A relativistic kinetic energy with a quadratic-plus-quartic potential in two dimensions

(a) A particle in two dimensions has H = √(p² + M²) + V with M = 1/2 and V = 9r⁴ + r² (ħ = c = 1). Enclose its lowest energy E₀.
(b) Enclose its lowest energy E₀ with angular momentum ℓ = 2. The rest is as in (a).
(c) Enclose its lowest energy E₀ with angular momentum ℓ = 3. The rest is as in (a).

Bounds are rounded outwards (lower ones down, upper ones up). Gaps and percentages come from the rounded numbers as printed.

(a) As e^(−t|p|) preserves positivity, Barta's |p| ≥ (|p|φ)/φ holds for φ > 0. On the Poisson kernel b(b² + r²)^(−3/2), and on its integral over b, |p| acts as −∂/∂b. By Cauchy–Schwarz, √(p² + M²) ≥ k|p| + M√(1 − k²) for 0 ≤ k ≤ 1.

φ = (1/4 + r²)^(−1/2) gives |p| ≥ (1/2)/(1/4 + r²). With k = 12/13 and U = V + (12/13)((1/2)/(1/4 + r²)),
  (4r² + 1)(U − 95/64) = 36r⁶ + 13r⁴ − 79r²/16 + 301/832 = (r² − 1/8)²(36r² + 22) + 15/832 ≥ 0
so E₀ ≥ 95/64 + 5/26 = 1395/832 > 1.67.

φ = (4/9 + r²)^(−3/2) gives |p| ≥ (4/3 − 3r²/2)/(4/9 + r²). With k = 24/25 and U = V + (24/25)((4/3 − 3r²/2)/(4/9 + r²)),
  (9r² + 4)(U − 25/12) = 81r⁶ + 45r⁴ − 2771r²/100 + 239/75 = (r² − 1/5)²(81r² + 387/5) + r²/100 + 34/375 ≥ 0
so E₀ ≥ 25/12 + 7/50 = 667/300 > 2.22.

Upper bound. The state ψ = e^(−a²r²/2) has ⟨H⟩ ≤ √(a² + 1/4) + 18/a⁴ + 1/a², by concavity of the root. That is least near a = 2.44, and a = 5/2 gives E₀ ≤ √26/2 + 288/625 + 4/25 = 388/625 + √26/2 < 3.18.

So 2.22 ≤ E₀ ≤ 3.18, a gap of 40% of the height above M + min V (2.41). Numerically (uncertified) E₀ ≈ 2.906. On the same scale the lower bounds 1.67 and 2.22 miss it by 51% and 28%, and the upper by 11%.

(b) Writing ψ = r²e^(2iθ)f(r) makes f a radial function in 6 dimensions, on which |p| acts as it does there. On the Poisson kernel b(b² + r²)^(−7/2), and on its integral over b, |p| acts as −∂/∂b.

φ = (1/4 + r²)^(−5/2) gives |p| ≥ (5/2)/(1/4 + r²). With k = 24/25 and U = V + (24/25)((5/2)/(1/4 + r²)),
  (4r² + 1)(U − 27/5) = 36r⁶ + 13r⁴ − 103r²/5 + 21/5 = (r² − 1/3)²(36r² + 37) + r²/15 + 4/45 ≥ 0
so E₀ ≥ 27/5 + 7/50 = 277/50 = 5.54.

φ = (4/9 + r²)^(−7/2) gives |p| ≥ (4 − 3r²/2)/(4/9 + r²). With k = 24/25 and U = V + (24/25)((4 − 3r²/2)/(4/9 + r²)),
  (9r² + 4)(U − 28/5) = 81r⁶ + 45r⁴ − 1484r²/25 + 304/25 = 81r²(r² − 1/3)² + 99(r² − 7/20)² + 47r²/50 + 13/400 ≥ 0
so E₀ ≥ 28/5 + 7/50 = 287/50 = 5.74.

Upper bound. The state f = e^(−a²r²/2) has ⟨H⟩ ≤ √(3a² + 1/4) + 108/a⁴ + 3/a², by concavity of the root. That is least near a = 3.09, and a = 3 gives E₀ ≤ √109/2 + 4/3 + 1/3 = 5/3 + √109/2 < 6.89.

So 5.74 ≤ E₀ ≤ 6.89, a gap of 19% of the height above M + min V (6.15). Numerically (uncertified) E₀ ≈ 6.651. On the same scale the lower bounds 5.54 and 5.74 miss it by 18% and 15%, and the upper by 3.9%.

(c) Writing ψ = r³e^(3iθ)f(r) makes f a radial function in 8 dimensions, on which |p| acts as it does there. On the Poisson kernel b(b² + r²)^(−9/2), and on its integral over b, |p| acts as −∂/∂b.

φ = (1/4 + r²)^(−7/2) gives |p| ≥ (7/2)/(1/4 + r²). With k = 24/25 and U = V + (24/25)((7/2)/(1/4 + r²)),
  (4r² + 1)(U − 1401/200) = 36r⁶ + 13r⁴ − 1351r²/50 + 1287/200 = (r² − 2/5)²(36r² + 319/10) + (99/10)(r² − 11/30)² ≥ 0
so E₀ ≥ 1401/200 + 7/50 = 1429/200 > 7.14.

φ = (4/9 + r²)^(−9/2) gives |p| ≥ (16/3 − 3r²/2)/(4/9 + r²). With k = 24/25 and U = V + (24/25)((16/3 − 3r²/2)/(4/9 + r²)),
  (9r² + 4)(U − 36/5) = 81r⁶ + 45r⁴ − 1844r²/25 + 432/25 = (r² − 2/5)²(81r² + 539/5) + 2(r² − 3/25)² + 2/625 ≥ 0
so E₀ ≥ 36/5 + 7/50 = 367/50 = 7.34.

Upper bound. The state f = e^(−a²r²/2) has ⟨H⟩ ≤ √(4a² + 1/4) + 180/a⁴ + 4/a², by concavity of the root. That is least near a = 3.32, and a = 7/2 gives E₀ ≤ √197/2 + 2880/2401 + 16/49 < 8.55.

So 7.34 ≤ E₀ ≤ 8.55, a gap of 16% of the height above M + min V (7.79). Numerically (uncertified) E₀ ≈ 8.293. On the same scale the lower bounds 7.14 and 7.34 miss it by 15% and 12%, and the upper by 3.3%.